Barta's bound for the XXZ model on a polyhedron of 14 triangles and 6 pentagons

For 18 spins 1/2, H = Σ (−SᵢˣSⱼˣ − SᵢʸSⱼʸ − 0.5 SᵢᶻSⱼᶻ) over 36 bonds: the path 1–2–…–15, 1–12, 1–14, 2–7, 2–8, 2–14, 2–15, 3–5, 4–12, 6–8, 6–9, 6–10, 6–11, 8–15, 8–16, 10–12, 10–13, 10–17, 12–14, 14–18, 16–17, 16–18, 17–18. Bound the lowest energy E with total Sᶻ = 0, and the step from E to the lowest energy with Sᶻ = 1.

Bounds are rounded outwards (lower ones down, upper ones up) unless marked “about”, and the stars' minima are rounded down. Errors and the step's range come from the printed bounds.

Every exchange element is −1/2, though the graph has odd loops, so E ≥ min Hψ/ψ for any ψ > 0 on the 48,620 configurations with 9 spins down. If a counts antiparallel bonds, ψ = 1 has Hψ/ψ = −4.5 − 0.25a. As a is at most 26 and averages 36×2×9×9/(18×17) = 324/17, −11 ≤ E ≤ −9.264.

Take ψ = tᵃ with t = 1.06. Exchanging an antiparallel bond's spins adds −½t^(the change in a) to the diagonal energy. The worst configuration at each a:
a | configurations | down spins of the worst | Hψ/ψ
26 | 36 | {3,5,7,9,10,12,14,15,16} | 2 − ½(12t⁻¹ + 6t⁻² + 8t⁻³) ≥ −9.689
25 | 288 | {2,3,5,7,9,10,12,14,16} | 1.75 − ½(t + 2 + 11t⁻¹ + 4t⁻² + 7t⁻³) ≥ −9.688
24 | 1298 | {2,4,5,8,9,11,13,14,16} | 1.5 − ½(t² + 3t + 2 + 10t⁻¹ + 3t⁻² + 5t⁻³) ≥ −9.803
23 | 2868 | {2,4,5,8,9,11,12,14,16} | 1.25 − ½(2t² + 4t + 3 + 8t⁻¹ + t⁻² + 5t⁻³) ≥ −9.812
22 | 4584 | {2,3,4,8,9,11,13,14,16} | 1 − ½(3t² + 6t + 2 + 8t⁻¹ + t⁻² + 2t⁻³) ≥ −9.924
21 | 6220 | {1,2,3,4,8,9,11,13,16} | 0.75 − ½(5t² + 7t + 1 + 6t⁻¹ + 2t⁻³) ≥ −9.939
20 | 6960 | {1,2,3,5,6,8,11,13,16} | 0.5 − ½(6t² + 8t + 6t⁻¹) ≥ −9.941
19 | 7008 | {1,2,3,4,8,9,10,12,16} | 0.25 − ½(2t³ + 6t² + 6t + 2 + 3t⁻¹) ≥ −9.907
18 | 6368 | {3,4,8,9,10,12,13,15,16} | −½(4t³ + 6t² + 6t + 2) ≥ −9.933
17 | 4728 | {1,2,4,6,7,8,11,12,16} | −0.25 − ½(5t³ + 6t² + 4t + 2) ≥ −9.719
16 | 3456 | {1,2,3,4,7,8,11,12,16} | −0.5 − ½(2t⁴ + 6t³ + 6t² + 2t) ≥ −9.767
15 | 2212 | {4,6…10,12,13,16} | −0.75 − ½(t⁶ + 3t⁵ + t⁴ + 3t³ + 2t² + 2t + 2 + t⁻¹) ≥ −9.540
14 | 1260 | {1,2,3,5,6,7,8,11,16} | −1 − ½(2t⁶ + 8t³ + 4t²) ≥ −9.430
13 | 732 | {4,6…12,16} | −1.25 − ½(2t⁶ + 3t⁵ + 3t³ + 2t² + t + 2) ≥ −9.116
12 | 392 | {1,2,3,5…9,16} | −1.5 − ½(2t⁶ + 4t⁵ + 2t³ + 4t²) ≥ −9.034
11 | 144 | {4,6…13} | −1.75 − ½(t⁷ + t⁶ + 4t⁵ + t⁴ + 2t³ + t² + 1) ≥ −8.772
10 | 60 | {1…9} | −2 − ½(2t⁶ + 4t⁵ + 4t³) ≥ −8.478
8 | 6 | {3,4,5,6,9…13} | −2.5 − ½(2t⁷ + 2t⁶ + 4t⁵) ≥ −8.099
So E ≥ −9.941. Raising t worsens the row a = 20, and lowering it a = 22. Numerically, those values of a hold 16% and 15% of the true state's weight.

For comparison, a star of d bonds with Sᶻ = m has its lowest level at −Δ/4 − ½√((d+1)²/4 + (Δ² − 1)m²) if |m| ≤ (d − 1)/2, where Δ = −0.5 is the zz coupling. Its polarized states, at Δd/4, lie higher. H is half the sum of the stars of 3 and 6 bonds around every site, with the minima 0.125 − 4/4 and 0.125 − ½√(3.5² − 0.75×0.5²), so E ≥ ½(−12×0.875 − 6×1.612) = −10.086.

The eigenvector certifies −9.43302 ≤ E ≤ −9.43301. Barta's and Rayleigh's bounds, each optimized, with parameters counted after symmetry and errors relative to that upper end:
  tᵃ (1 parameter): −9.926 (5.2%) and −9.395 (0.40%)
  a factor per bond (5 parameters, 0.1 s): −9.786 (3.7%) and −9.418 (0.16%)
  + pairs at distance 2 (13 parameters, 0.3 s): −9.520 (0.92%) and −9.43228 (0.0077%)
  + all pairs (18 parameters, 0.3 s): −9.489 (0.59%) and −9.43277 (0.0025%)
Rayleigh's best t is about 1.077, and at its unrounded value Barta's bound is about −10.2.

With 8 spins down, such functions give [−9.444, −9.37334]. So by them alone the step lies between −9.444 + 9.43277 = −0.01123 and −9.37334 + 9.489 = 0.11566, which doesn't even show its sign. That sector's eigenvector certifies [−9.37373, −9.37372], and the two eigenvectors narrow the difference to [0.05928, 0.0593].